Bounds on the energy as the distance changes

Example 1: MgP at 2.27 Å (quartet), in cc-pVDZ

MgP, with its nuclei 2.27 Å apart along z. We keep 7 electrons in 26 localized ROHF/cc-pVDZ orbitals of the quartet, and freeze 20 core electrons. They are 2 filled, 3 half filled, 3 empty valence and 18 outer. We vary the distance, and find the orbitals anew at each point.

At each point H is the Hamiltonian in those orbitals, defined by its integrals rounded to doubles, and E₀ is its lowest quartet energy, in this finite basis and not the continuum. Energies are in millihartree, measured from −540.30949 hartree. Hartree–Fock means the solution that our iterations reach, which need not be the lowest. Bounds are proved, rounding errors included, and other numbers are only computed. The bounds are rounded outwards, and the windows between them come from the printed numbers. A solve can stop short of its optimum, usually by under 0.1 millihartree, so two solves of the same program can differ slightly.

A lower bound L comes from a semidefinite program that writes H − L as a sum of squares, plus terms that vanish at this electron number and spin. The P, Q and G conditions supply the squares O†O in which O is a sum of terms a_p a_q (P), of terms a†_p a†_q (Q), or of terms a†_p a_q and a constant (G). The T2′ condition supplies (C + u)†(C + u) + (C + v)(C + v)†, whose three-body parts cancel. Here C is a sum of cubic terms a†_p a_q a_r, and u and v are sums of single annihilators. The T1 condition supplies C†C + CC† with C a sum of terms a_p a_q a_r. We take the state with S_z = S, and call cubic terms doublet or quartet as they change S_z by ½ or 3/2. The quartet part of T2′ has no u or v, so it is plain T2. The dual program minimizes the energy over one- and two-electron density matrices that give the vanishing terms a zero mean and no allowed square a negative one. No real state need have these relaxed density matrices. A square's mean is a quadratic form in its coefficients, so each condition says that this form's matrix has no negative eigenvalue. To write it, we normal-order the terms with respect to Hartree–Fock, and count distinct products of spin-orbital operators as orthonormal.

In the tables of lower bounds, each row adds its own conditions to P, Q and G. T2′ there means its doublet part. Some rows restrict the index triples pqr of C, but not u and v. Occupied means filled or half filled in Hartree–Fock, and outer orbitals are the empty ones beyond the valence shells. Before the bound comes the lowest eigenvalue of the added matrix at the relaxed density matrices of P, Q and G (in the last row, of T1 and the T2 quartet at those of T2′), in thousandths. A negative eigenvalue is a violation, and any above −0.05 is shown as 0. The charge is the net charge of P, from intrinsic atomic orbitals (built on a minimal ANO-RCC basis, with the valence p shell on Mg), with each outer orbital counted on its own atom.

Upper bounds come from selected-CI trial states of up to about a million determinants. For each state we try two or more choices of orbitals and starting point, suggested by a rough solve with the whole T2′ doublet, and keep the most promising. The number in brackets after each upper bound is the state's second-order perturbation correction, which estimates how far the bound is from the truth, unless the search has missed a lower state. Where a second-order correction has too many terms to sum, we estimate it from a random sample of them. After the rough solve, each solve starts near the trial state's density matrices or from an earlier solution, so a relaxed value that hardly affects the lower bound can stay too close to the trial state's.

To gauge the correlation, we look at some of the strongest pair excitations, which move both electrons of a filled orbital i to an empty one a. Each couples to Hartree–Fock by K = (ia|ia) and lies Δ above it, so mixing in that one alone changes the energy by Δ/2 − √(Δ²/4 + K²). We also test some standard approximations, for the same H, against the bounds, and round them towards the bounds. The Hartree–Fock and coupled-cluster equations have several solutions, and we give the ones that our iterations reach. Our Hartree–Fock solution need not be the lowest, and the approximations' errors depend on it. A leading U means that the method starts from unrestricted Hartree–Fock. Such a method mixes spins, so it may describe a lower state of another spin. We seek an unrestricted Hartree–Fock solution from ten random starts, go on with the most promising, and give it wherever it converges to more than 0.1 below the restricted one. We discard a search that doesn't converge, even if it has already gone far lower.

At 2.00 Å.
Hartree–Fock gives 49.5, and unrestricted 45.9 with ⟨S²⟩ = 3.76.
Pair excitations: sp(P) → outer dz²(P) has K = 68 and Δ = 1914, which give −2.4; sp(P) → outer dyz(P) has K = 61 and Δ = 1865, which give −2.0.
Approximations: MP2 −44.3, CCSD −65.6, CCSD(T) −68.8, UMP2 −43.4, UCCSD −65.7, UCCSD(T) −68.8.
The trial state has the natural occupations 1.95, 1.92, 0.99, 0.99, 0.99, 0.03, 0.03, … and the charge −0.16, and gives E₀ ≤ −69.9 (0.00).
conditions | T2′ triples | lowest eigenvalue | E₀ ≥ | window | relaxed charge
P, Q and G alone | 0 | – | −95.0 | 25.1 | −0.13
T2′ with q or r occupied | 6110 | −28.1 | −73.7 | 3.8 | −0.15
T2′ with no outer index | 512 | −7.3 | −94.4 | 24.5 | −0.14
T2′ in full | 17576 | −40.6 | −70.9 | 1.0 | −0.15
T2′, T1 and the T2 quartet | – | 0 | −70.9 | 1.0 | −0.15
Too high: MP2 by at least 25.6, CCSD by at least 4.3, CCSD(T) by at least 1.1, UMP2 by at least 26.5, UCCSD by at least 4.2 and UCCSD(T) by at least 1.1.

At 2.27 Å.
Hartree–Fock gives 0.0, and unrestricted −4.4 with ⟨S²⟩ = 3.76.
Pair excitations: σ(Mg–P) → σ*(Mg–P) has K = 46 and Δ = 1097, which give −1.9; sp(P) → outer dz²(P) has K = 62 and Δ = 2090, which give −1.8.
Approximations: MP2 −94.1, CCSD −115.9, CCSD(T) −119.3, UMP2 −93.4, UCCSD −116.1, UCCSD(T) −119.3.
The trial state has the natural occupations 1.95, 1.92, 0.99, 0.99, 0.99, 0.03, 0.03, … and the charge −0.15, and gives E₀ ≤ −120.4 (0.00).
conditions | T2′ triples | lowest eigenvalue | E₀ ≥ | window | relaxed charge
P, Q and G alone | 0 | – | −143.8 | 23.4 | −0.13
T2′ with q or r occupied | 6110 | −25.5 | −124.1 | 3.7 | −0.14
T2′ with no outer index | 512 | −7.7 | −143.1 | 22.7 | −0.14
T2′ in full | 17576 | −38.2 | −121.4 | 1.0 | −0.15
T2′, T1 and the T2 quartet | – | 0 | −121.4 | 1.0 | −0.15
Too high: MP2 by at least 26.3, CCSD by at least 4.5, CCSD(T) by at least 1.1, UMP2 by at least 27.0, UCCSD by at least 4.3 and UCCSD(T) by at least 1.1.

At 2.65 Å.
Hartree–Fock gives −7.6, and unrestricted −14.6 with ⟨S²⟩ = 3.80.
Pair excitations: σ(Mg–P) → σ*′(Mg–P) has K = 50 and Δ = 784, which give −3.2; s(P) → outer dz²(P) has K = 54 and Δ = 2155, which give −1.4.
Approximations: MP2 −103.3, CCSD −127.7, CCSD(T) −131.6, UMP2 −103.8, UCCSD −128.2, UCCSD(T) −131.7.
The trial state has the natural occupations 1.95, 1.90, 0.99, 0.99, 0.99, 0.04, 0.03, … and the charge −0.11, and gives E₀ ≤ −132.8 (0.00).
conditions | T2′ triples | lowest eigenvalue | E₀ ≥ | window | relaxed charge
P, Q and G alone | 0 | – | −155.2 | 22.4 | −0.10
T2′ with q or r occupied | 6110 | −26.6 | −136.4 | 3.6 | −0.10
T2′ with no outer index | 512 | −9.0 | −154.4 | 21.6 | −0.11
T2′ in full | 17576 | −39.9 | −133.8 | 1.0 | −0.11
T2′, T1 and the T2 quartet | – | 0 | −133.8 | 1.0 | −0.10
Too high: MP2 by at least 29.5, CCSD by at least 5.1, CCSD(T) by at least 1.2, UMP2 by at least 29.0, UCCSD by at least 4.6 and UCCSD(T) by at least 1.1.

At 3.15 Å.
Hartree–Fock gives −0.7, and unrestricted −7.6 with ⟨S²⟩ = 3.88.
Pair excitations: s(Mg) → px(Mg) has K = 51 and Δ = 345, which give −7.4; s(Mg) → pz(Mg) has K = 47 and Δ = 427, which give −5.1.
Approximations: MP2 −93.6, CCSD −123.1, CCSD(T) −125.5, UMP2 −94.3, UCCSD −123.0, UCCSD(T) −125.5.
The trial state has the natural occupations 1.95, 1.87, 0.99, 0.99, 0.99, 0.06, 0.04, … and the charge −0.02, and gives E₀ ≤ −126.3 (0.00).
conditions | T2′ triples | lowest eigenvalue | E₀ ≥ | window | relaxed charge
P, Q and G alone | 0 | – | −145.9 | 19.6 | −0.05
T2′ with q or r occupied | 6110 | −29.5 | −129.1 | 2.8 | −0.02
T2′ with no outer index | 512 | −11.9 | −144.8 | 18.5 | −0.05
T2′ in full | 17576 | −41.2 | −127.1 | 0.8 | −0.02
T2′, T1 and the T2 quartet | – | 0 | −127.1 | 0.8 | −0.02
Too high: MP2 by at least 32.7, CCSD by at least 3.2, CCSD(T) by at least 0.8, UMP2 by at least 32.0, UCCSD by at least 3.3 and UCCSD(T) by at least 0.8.

At 3.75 Å.
Hartree–Fock gives −5.2, and unrestricted −6.6 with ⟨S²⟩ = 3.82.
Pair excitations: s(Mg) → py(Mg) has K = 55 and Δ = 295, which give −9.9; s(Mg) → pz(Mg) has K = 54 and Δ = 334, which give −8.5.
Approximations: MP2 −92.8, CCSD −121.7, CCSD(T) −123.2, UMP2 −92.0, UCCSD −121.7, UCCSD(T) −123.2.
The trial state has the natural occupations 1.95, 1.86, 0.99, 0.99, 0.99, 0.05, 0.04, … and the charge 0.02, and gives E₀ ≤ −123.6 (−0.01).
conditions | T2′ triples | lowest eigenvalue | E₀ ≥ | window | relaxed charge
P, Q and G alone | 0 | – | −138.2 | 14.6 | −0.03
T2′ with q or r occupied | 6110 | −28.2 | −125.5 | 1.9 | 0.01
T2′ with no outer index | 512 | −12.0 | −137.4 | 13.8 | −0.02
T2′ in full | 17576 | −38.5 | −124.0 | 0.4 | 0.02
T2′, T1 and the T2 quartet | – | 0 | −124.0 | 0.4 | 0.02
Too high: MP2 by at least 30.8, CCSD by at least 1.9, CCSD(T) by at least 0.4, UMP2 by at least 31.6, UCCSD by at least 1.9 and UCCSD(T) by at least 0.4.

At 4.50 Å.
Hartree–Fock gives −7.3, and unrestricted −7.5 with ⟨S²⟩ = 3.76.
Pair excitations: s(Mg) → py(Mg) has K = 56 and Δ = 281, which give −10.7; s(Mg) → pz(Mg) has K = 56 and Δ = 295, which give −10.3.
Approximations: MP2 −93.1, CCSD −122.2, CCSD(T) −123.4, UMP2 −93.0, UCCSD −122.2, UCCSD(T) −123.4.
The trial state has the natural occupations 1.95, 1.86, 0.99, 0.99, 0.99, 0.05, 0.05, … and the charge 0.01, and gives E₀ ≤ −123.7 (0.00).
conditions | T2′ triples | lowest eigenvalue | E₀ ≥ | window | relaxed charge
P, Q and G alone | 0 | – | −134.8 | 11.1 | −0.03
T2′ with q or r occupied | 6110 | −26.6 | −124.9 | 1.2 | 0.01
T2′ with no outer index | 512 | −10.5 | −134.4 | 10.7 | −0.03
T2′ in full | 17576 | −36.1 | −123.9 | 0.2 | 0.01
T2′, T1 and the T2 quartet | – | 0 | −123.9 | 0.2 | 0.01
Too high: MP2 by at least 30.6, CCSD by at least 1.5, CCSD(T) by at least 0.3, UMP2 by at least 30.7, UCCSD by at least 1.5 and UCCSD(T) by at least 0.3.

At 5.45 Å.
Hartree–Fock gives −7.8. Our unrestricted search doesn't converge to a solution more than 0.1 lower here, so we discard it, however low it has gone.
Pair excitations: s(Mg) → px(Mg) has K = 56 and Δ = 278, which give −10.9; s(Mg) → pz(Mg) has K = 56 and Δ = 281, which give −10.7.
Approximations: MP2 −93.0, CCSD −122.3, CCSD(T) −123.3.
The trial state has the natural occupations 1.95, 1.86, 0.99, 0.99, 0.99, 0.05, 0.05, … and the charge 0.00, and gives E₀ ≤ −123.6 (−0.01).
conditions | T2′ triples | lowest eigenvalue | E₀ ≥ | window | relaxed charge
P, Q and G alone | 0 | – | −133.3 | 9.7 | −0.04
T2′ with q or r occupied | 6110 | −25.6 | −124.6 | 1.0 | 0.00
T2′ with no outer index | 512 | −8.8 | −133.0 | 9.4 | −0.03
T2′ in full | 17576 | −34.7 | −123.8 | 0.2 | 0.00
T2′, T1 and the T2 quartet | – | 0 | −123.8 | 0.2 | 0.00
Too high: MP2 by at least 30.6, CCSD by at least 1.3 and CCSD(T) by at least 0.3.

The best bounds put the energy relative to 2.27 Å in these intervals.
point | at least | at most
2.00 Å | 49.5 | 51.5
2.65 Å | −13.4 | −11.4
3.15 Å | −6.7 | −4.9
3.75 Å | −3.6 | −2.2
4.50 Å | −3.5 | −2.3
5.45 Å | −3.4 | −2.2
They prove that 2.65 Å is the lowest of these points.

Example 2: AlS at 2.07 Å (doublet), in cc-pVDZ

The definitions and methods carry over from above, with every symbol now referring to this example.

AlS, with its nuclei 2.07 Å apart along z. We keep 9 electrons in 26 localized ROHF/cc-pVDZ orbitals of the doublet, and freeze 20 core electrons. They are 4 filled, 1 half filled, 3 empty valence and 18 outer. We vary the distance, and find the orbitals anew at each point.

At each point H is the Hamiltonian in those orbitals, defined by its integrals rounded to doubles, and E₀ is its lowest doublet energy, in this finite basis and not the continuum. Energies are in millihartree, measured from −639.45073 hartree.

The charge is the net charge of S, from intrinsic atomic orbitals (built on a minimal ANO-RCC basis), with each outer orbital counted on its own atom.

Our Hartree–Fock solution need not be the lowest, and the approximations' errors depend on it.

At 1.82 Å.
Hartree–Fock gives 24.4, and unrestricted 22.6 with ⟨S²⟩ = 0.76.
Pair excitations: πx(Al–S) → πx*(Al–S) has K = 51 and Δ = 623, which give −4.1; πy(Al–S) → outer dxy(S) has K = 65 and Δ = 1841, which give −2.3.
Approximations: MP2 −139.3, CCSD −156.7, CCSD(T) −164.7, UMP2 −140.0, UCCSD −156.8, UCCSD(T) −164.6.
The trial state has the natural occupations …, 1.93, 1.92, 1.00, 0.05, 0.05, … and the charge −0.34, and gives E₀ ≤ −165.7 (−0.42).
conditions | T2′ triples | lowest eigenvalue | E₀ ≥ | window | relaxed charge
P, Q and G alone | 0 | – | −217.9 | 52.2 | −0.29
T1 | – | −15.2 | −210.8 | 45.1 | −0.28
T2 quartet | – | −17.3 | −204.5 | 38.8 | −0.29
T2′ with a repeated index | 1976 | −15.2 | −214.1 | 48.4 | −0.29
T2′ in full | 17576 | −41.3 | −168.3 | 2.6 | −0.33
T2′, T1 and the T2 quartet | – | 0 | −168.3 | 2.6 | −0.33
Too high: MP2 by at least 26.4, CCSD by at least 9.0, CCSD(T) by at least 1.0, UMP2 by at least 25.7, UCCSD by at least 8.9 and UCCSD(T) by at least 1.1.

At 2.07 Å.
Hartree–Fock gives 0.0, and unrestricted −4.0 with ⟨S²⟩ = 0.78.
Pair excitations: πx(Al–S) → πx*(Al–S) has K = 47 and Δ = 580, which give −3.8; σ(Al–S) → σ*′(Al–S) has K = 60 and Δ = 1204, which give −3.0.
Approximations: MP2 −171.6, CCSD −189.0, CCSD(T) −199.0, UMP2 −171.0, UCCSD −189.4, UCCSD(T) −198.8.
The trial state has the natural occupations …, 1.92, 1.91, 1.01, 0.06, 0.06, … and the charge −0.32, and gives E₀ ≤ −200.3 (−0.56).
conditions | T2′ triples | lowest eigenvalue | E₀ ≥ | window | relaxed charge
P, Q and G alone | 0 | – | −257.9 | 57.6 | −0.25
T1 | – | −17.4 | −251.4 | 51.1 | −0.25
T2 quartet | – | −25.5 | −244.2 | 43.9 | −0.25
T2′ with a repeated index | 1976 | −17.3 | −253.6 | 53.3 | −0.26
T2′ in full | 17576 | −53.4 | −203.4 | 3.1 | −0.31
T2′, T1 and the T2 quartet | – | 0 | −203.4 | 3.1 | −0.31
Too high: MP2 by at least 28.7, CCSD by at least 11.3, CCSD(T) by at least 1.3, UMP2 by at least 29.3, UCCSD by at least 10.9 and UCCSD(T) by at least 1.5.

At 2.40 Å.
Hartree–Fock gives 25.0, and unrestricted −3.1 with ⟨S²⟩ = 0.78.
Pair excitations: σ(Al–S) → px(Al) has K = 58 and Δ = 536, which give −6.2; px(S) → outer dxy(S) has K = 72 and Δ = 1757, which give −2.9.
Approximations: MP2 −139.3, CCSD −167.8, CCSD(T) −176.8, UMP2 −147.8, UCCSD −178.5, UCCSD(T) −183.3.
The trial state has the natural occupations …, 1.94, 1.88, 0.99, 0.06, 0.05, … and the charge −0.27, and gives E₀ ≤ −184.2 (−0.44).
conditions | T2′ triples | lowest eigenvalue | E₀ ≥ | window | relaxed charge
P, Q and G alone | 0 | – | −250.9 | 66.7 | −0.23
T1 | – | −19.0 | −245.2 | 61.0 | −0.23
T2 quartet | – | −27.8 | −237.5 | 53.3 | −0.23
T2′ with a repeated index | 1976 | −28.5 | −245.0 | 60.8 | −0.23
T2′ in full | 17576 | −59.4 | −189.2 | 5.0 | −0.26
T2′, T1 and the T2 quartet | – | −1.3 | −189.2 | 5.0 | −0.26
Too high: MP2 by at least 44.9, CCSD by at least 16.4, CCSD(T) by at least 7.4, UMP2 by at least 36.4, UCCSD by at least 5.7 and UCCSD(T) by at least 0.9.

At 2.85 Å.
Hartree–Fock gives 59.1, and unrestricted 24.4 with ⟨S²⟩ = 0.77.
Pair excitations: s(Al) → py(Al) has K = 65 and Δ = 471, which give −8.8; s(Al) → σ*(Al–S) has K = 52 and Δ = 688, which give −3.9.
Approximations: MP2 −92.1, CCSD −122.9, CCSD(T) −130.8, UMP2 −119.0, UCCSD −150.0, UCCSD(T) −155.4.
The trial state has the natural occupations …, 1.92, 1.87, 0.99, 0.07, 0.06, … and the charge −0.34, and gives E₀ ≤ −157.0 (−0.31).
conditions | T2′ triples | lowest eigenvalue | E₀ ≥ | window | relaxed charge
P, Q and G alone | 0 | – | −220.9 | 63.9 | −0.26
T1 | – | −21.1 | −216.2 | 59.2 | −0.26
T2 quartet | – | −13.2 | −208.1 | 51.1 | −0.26
T2′ with a repeated index | 1976 | −36.2 | −214.0 | 57.0 | −0.27
T2′ in full | 17576 | −60.4 | −161.7 | 4.7 | −0.32
T2′, T1 and the T2 quartet | – | −0.2 | −161.7 | 4.7 | −0.32
Too high: MP2 by at least 64.9, CCSD by at least 34.1, CCSD(T) by at least 26.2, UMP2 by at least 38.0, UCCSD by at least 7.0 and UCCSD(T) by at least 1.6.

At 3.45 Å.
Hartree–Fock gives 101.3, and unrestricted 63.1 with ⟨S²⟩ = 1.26.
Pair excitations: s(Al) → py(Al) has K = 67 and Δ = 453, which give −9.7; s(Al) → σ*(Al–S) has K = 58 and Δ = 600, which give −5.6.
Approximations: MP2 −43.3, CCSD −75.2, CCSD(T) −84.7, UMP2 −66.9, UCCSD −106.2, UCCSD(T) −111.4.
The trial state has the natural occupations …, 1.90, 1.82, 0.99, 0.15, 0.08, … and the charge −0.33, and gives E₀ ≤ −115.4 (−0.21).
conditions | T2′ triples | lowest eigenvalue | E₀ ≥ | window | relaxed charge
P, Q and G alone | 0 | – | −182.9 | 67.5 | −0.27
T1 | – | −21.9 | −178.6 | 63.2 | −0.27
T2 quartet | – | −14.7 | −170.2 | 54.8 | −0.27
T2′ with a repeated index | 1976 | −43.7 | −174.6 | 59.2 | −0.27
T2′ in full | 17576 | −64.4 | −122.4 | 7.0 | −0.31
T2′, T1 and the T2 quartet | – | −0.9 | −122.4 | 7.0 | −0.31
Too high: MP2 by at least 72.1, CCSD by at least 40.2, CCSD(T) by at least 30.7, UMP2 by at least 48.5, UCCSD by at least 9.2 and UCCSD(T) by at least 4.0.

At 4.10 Å.
Hartree–Fock gives 135.4, and unrestricted 93.2 with ⟨S²⟩ = 1.62.
Pair excitations: s(Al) → px(Al) has K = 68 and Δ = 450, which give −10.1; s(Al) → pz(Al) has K = 61 and Δ = 549, which give −6.7.
Approximations: MP2 −6.3, CCSD −45.1, CCSD(T) −138.4, UMP2 −22.0, UCCSD −66.7, UCCSD(T) −74.0.
The trial state has the natural occupations …, 1.88, 1.61, 0.99, 0.37, 0.12, … and the charge −0.18, and gives E₀ ≤ −87.1 (−0.16).
conditions | T2′ triples | lowest eigenvalue | E₀ ≥ | window | relaxed charge
P, Q and G alone | 0 | – | −159.3 | 72.2 | −0.25
T1 | – | −20.1 | −155.3 | 68.2 | −0.24
T2 quartet | – | −19.5 | −147.0 | 59.9 | −0.25
T2′ with a repeated index | 1976 | −38.3 | −150.5 | 63.4 | −0.24
T2′ in full | 17576 | −57.5 | −100.2 | 13.1 | −0.25
T2′, T1 and the T2 quartet | – | −9.1 | −99.7 | 12.6 | −0.24
Too low: CCSD(T) by at least 38.7. Too high: MP2 by at least 80.8, CCSD by at least 42.0, UMP2 by at least 65.1, UCCSD by at least 20.4 and UCCSD(T) by at least 13.1.

At 5.05 Å.
Hartree–Fock gives 168.7. Our unrestricted search doesn't converge to a solution more than 0.1 lower here, so we discard it, however low it has gone.
Pair excitations: s(Al) → px(Al) has K = 68 and Δ = 448, which give −10.1; s(Al) → σ*(Al–S) has K = 56 and Δ = 577, which give −5.4.
Approximations: MP2 29.5. Our CCSD iterations don't converge.
The trial state has the natural occupations …, 1.84, 1.25, 0.99, 0.73, 0.15, … and the charge −0.02, and gives E₀ ≤ −74.1 (−0.13).
conditions | T2′ triples | lowest eigenvalue | E₀ ≥ | window | relaxed charge
P, Q and G alone | 0 | – | −147.4 | 73.3 | −0.21
T1 | – | −15.8 | −143.7 | 69.6 | −0.21
T2 quartet | – | −13.5 | −135.9 | 61.8 | −0.21
T2′ with a repeated index | 1976 | −30.7 | −138.3 | 64.2 | −0.21
T2′ in full | 17576 | −54.3 | −90.6 | 16.5 | −0.20
T2′, T1 and the T2 quartet | – | −12.1 | −90.0 | 15.9 | −0.19
Too high: MP2 by at least 103.6.

The best bounds put the energy relative to 2.07 Å in these intervals.
point | at least | at most
1.82 Å | 32.0 | 37.7
2.40 Å | 11.1 | 19.2
2.85 Å | 38.6 | 46.4
3.45 Å | 77.9 | 88.0
4.10 Å | 100.6 | 116.3
5.05 Å | 110.3 | 129.3
They prove that 2.07 Å is the lowest of these points.